Casimir inequalities for a spin-(1, ½, ½, ½) Heisenberg strip with four sites, one triangle and one hexagon per cell

Each cell n ∈ ℤ has spins aₙ, bₙ, cₙ and dₙ of lengths 1, ½, ½ and ½ (ħ = 1), and

H = Σₙ [aₙ·bₙ + aₙ·dₙ + dₙ·aₙ₊₁ + aₙ·aₙ₊₁ + bₙ·cₙ + 2 cₙ·cₙ₊₁].

Bound the ground-state energy per cell, e, in exact rationals by adding angular momenta.

Bounds and percentage ranges are rounded outwards (lower ends down, upper ends up), but a fraction's decimal after ≈ is rounded to the nearest. The gap and percentages come from the printed bounds.

Averaged over n, let x = ⟨aₙ·bₙ⟩, y = ⟨aₙ·dₙ + dₙ·aₙ₊₁⟩/2, z = ⟨aₙ·aₙ₊₁⟩, u = ⟨bₙ·cₙ⟩ and v = ⟨cₙ·cₙ₊₁⟩, so that e = x + 2y + z + u + 2v. A block here is two groups of spins, with one coupling inside each and one between them. The pairs in a group of total length A add up to [A(A + 1) − Σs(s + 1)]/2, and groups of lengths A ≥ B have a scalar product in [−B(A + 1), AB]. A block's lowest level, averaged over its images under the lattice's symmetries, is a linear inequality on the means, and a linear program combines these.

Single bonds give x ≥ −1, y ≥ −1, z ≥ −2, u ≥ −3/4 and v ≥ −3/4, so e ≥ −1 − 2 − 2 − 3/4 − 3/2 = −29/4 = −7.25.

Blocks of three spins:
- b₁·(a₁ + c₁) ≥ −½×(3/2 + 1), so x + u ≥ −5/4 (the last optimum had −7/4).
- (a₁ + d₁ + a₂)² ≥ 3/4 (spin ½ or more) puts its three pairs' sum at or above (3/4 − 2×2 − 3/4)/2, so 2y + z ≥ −2 (was −4).
- c₂·(c₁ + c₃) ≥ −½×(1 + 1), so v ≥ −1/2 (was −3/4).
Then e = (x + u) + (2y + z) + 2v ≥ −5/4 − 2 − 1 = −17/4 = −4.25. An optimal point is x = −1, y = −1/2, z = −1, u = −1/4, v = −1/2. Such blocks of four, five or six gain nothing in x, y, z, u and v alone.

Bring in the uncoupled p = ⟨bₙ·dₙ + dₙ·bₙ₊₁⟩/2 and q = ⟨aₙ·bₙ₊₁ + bₙ·aₙ₊₁⟩/2, which must cancel in the end:
- With a₁ + d₁ and b₁ + a₂ of lengths (½, ½), (½, 3/2), (3/2, ½) or (3/2, 3/2), 3 (a₁ + d₁)·(b₁ + a₂) + 5 a₁·d₁ + b₁·a₂ is at least −9/4 − 5 − 1 = −33/4, −15/4 − 5 + 1/2 = −33/4, −15/4 + 5/2 − 1 = −9/4 or −45/4 + 5/2 + 1/2 = −33/4, so 3x + 8y + 3z + 3p + q ≥ −33/4.
- With a₂ + b₂ of length ½ or 3/2, (a₁ + a₃)·(a₂ + b₂) + 2 a₂·b₂ is at least −3/2 − 2 = −7/2 or −9/2 + 1 = −7/2, so x + z + q ≥ −7/4.
- With d₁ + a₂ of length ½ or 3/2, −3 b₁·(d₁ + a₂) + d₁·a₂ is at least −3/4 − 1 = −7/4 or −9/4 + 1/2 = −7/4, so y − 3p − 3q ≥ −7/4.
- c₂·(c₁ + b₂ + c₃) ≥ −½×(3/2 + 1), so u + 2v ≥ −5/4.
- b₁·d₁ ≤ ½×½, so p ≤ 1/4.
Then e = (5/22)(3x + 8y + 3z + 3p + q) + (7/22)(x + z + q) + (2/11)(y − 3p − 3q) + (u + 2v) − (3/22)p ≥ −15/8 − 49/88 − 7/22 − 5/4 − 3/88 = −355/88 ≈ −4.0341. An optimal point is x = −69/88, y = −37/88, z = −51/44, u = −41/88, v = −69/176, p = 1/4, q = 17/88.

All two-group blocks of up to six among nine consecutive spins (ordered a₁, b₁, c₁, d₁, a₂, …), with 23 unknowns, give e ≥ −3.8219 from 20 inequalities, a separate certificate that is not printed. The uncoupled p and q were picked with hindsight, by trying subsets of the means in this program's certificate.

From above, take products of blocks in which two groups at full length are coupled to their least total spin. The projection theorem gives the moments, and a bond between blocks has their product. Periods of 1 and 2 cells were searched.
- Single spins, repeated every two cells: point a₁, c₁, b₂, d₂ up and b₁, d₁, a₂, c₂ down. Then x = −1/2, y = (2×1/2 − 2×1/2)/4 = 0, z = −1, u = −1/4 and v = −1/4, so e ≤ −9/4 = −2.25.
- Pairs, repeated every two cells: couple a₂ with d₁ to total spin ½, pointing down, so that ⟨d₁·a₂⟩ = −1, ⟨aᶻ₂⟩ = −2/3 and ⟨dᶻ₁⟩ = 1/6; likewise a₃ with d₂, pointing up; point c₁, b₂ up and b₁, c₂ down. Then x = −1/3, y = (−2×1 + 2×1/9)/4 = −4/9, z = −4/9, u = −1/4 and v = −1/4, so e ≤ −29/12 ≈ −2.4167.
- Up to five spins, repeated every two cells: couple c₁ with c₂ to a singlet, so that ⟨c₁·c₂⟩ = −3/4; couple d₁ + b₂ (spin 1) with a₂ to a singlet, so that, for example, ⟨d₁·a₂⟩ = −1; likewise d₂ + b₃ with a₃. Then x = −1, y = (−2×1 + 2×0)/4 = −1/2, z = 0, u = 0 and v = (−3/4 + 0)/2 = −3/8, so e ≤ −11/4 = −2.75.

Numerically, weighted clusters of 11 spins certify e ≥ −3.596 (0.5 s for the best cluster tried), and a matrix-product state of bond dimension 32 certifies e ≤ −3.320 (3 s). The gap between the rational bounds −3.8219 (from all two-group blocks) and −11/4 is 1.07, about 32% of |e| ≈ 3.320. By the numerical bounds, the rational lower bound's own error is 21 to 47% of that gap.

The matrix-product state has x = −0.7456, y = −0.2776, z = −0.9287, u = −0.2865, v = −0.4020, p = 0.0647 and q = 0.3560 (uncertified). Its excess over −355/88, which includes its own error, is the sum of each inequality's slack times its multiplier:

inequality | slack | multiplier | product
3x + 8y + 3z + 3p + q ≥ −33/4 | 1.5564 | 5/22 | 0.3537
x + z + q ≥ −7/4 | 0.4317 | 7/22 | 0.1374
y − 3p − 3q ≥ −7/4 | 0.2103 | 2/11 | 0.0382
u + 2v ≥ −5/4 | 0.1595 | 1 | 0.1595
p ≤ 1/4 | 0.1853 | 3/22 | 0.0253

These products, from the rounded means, add up to 0.7141.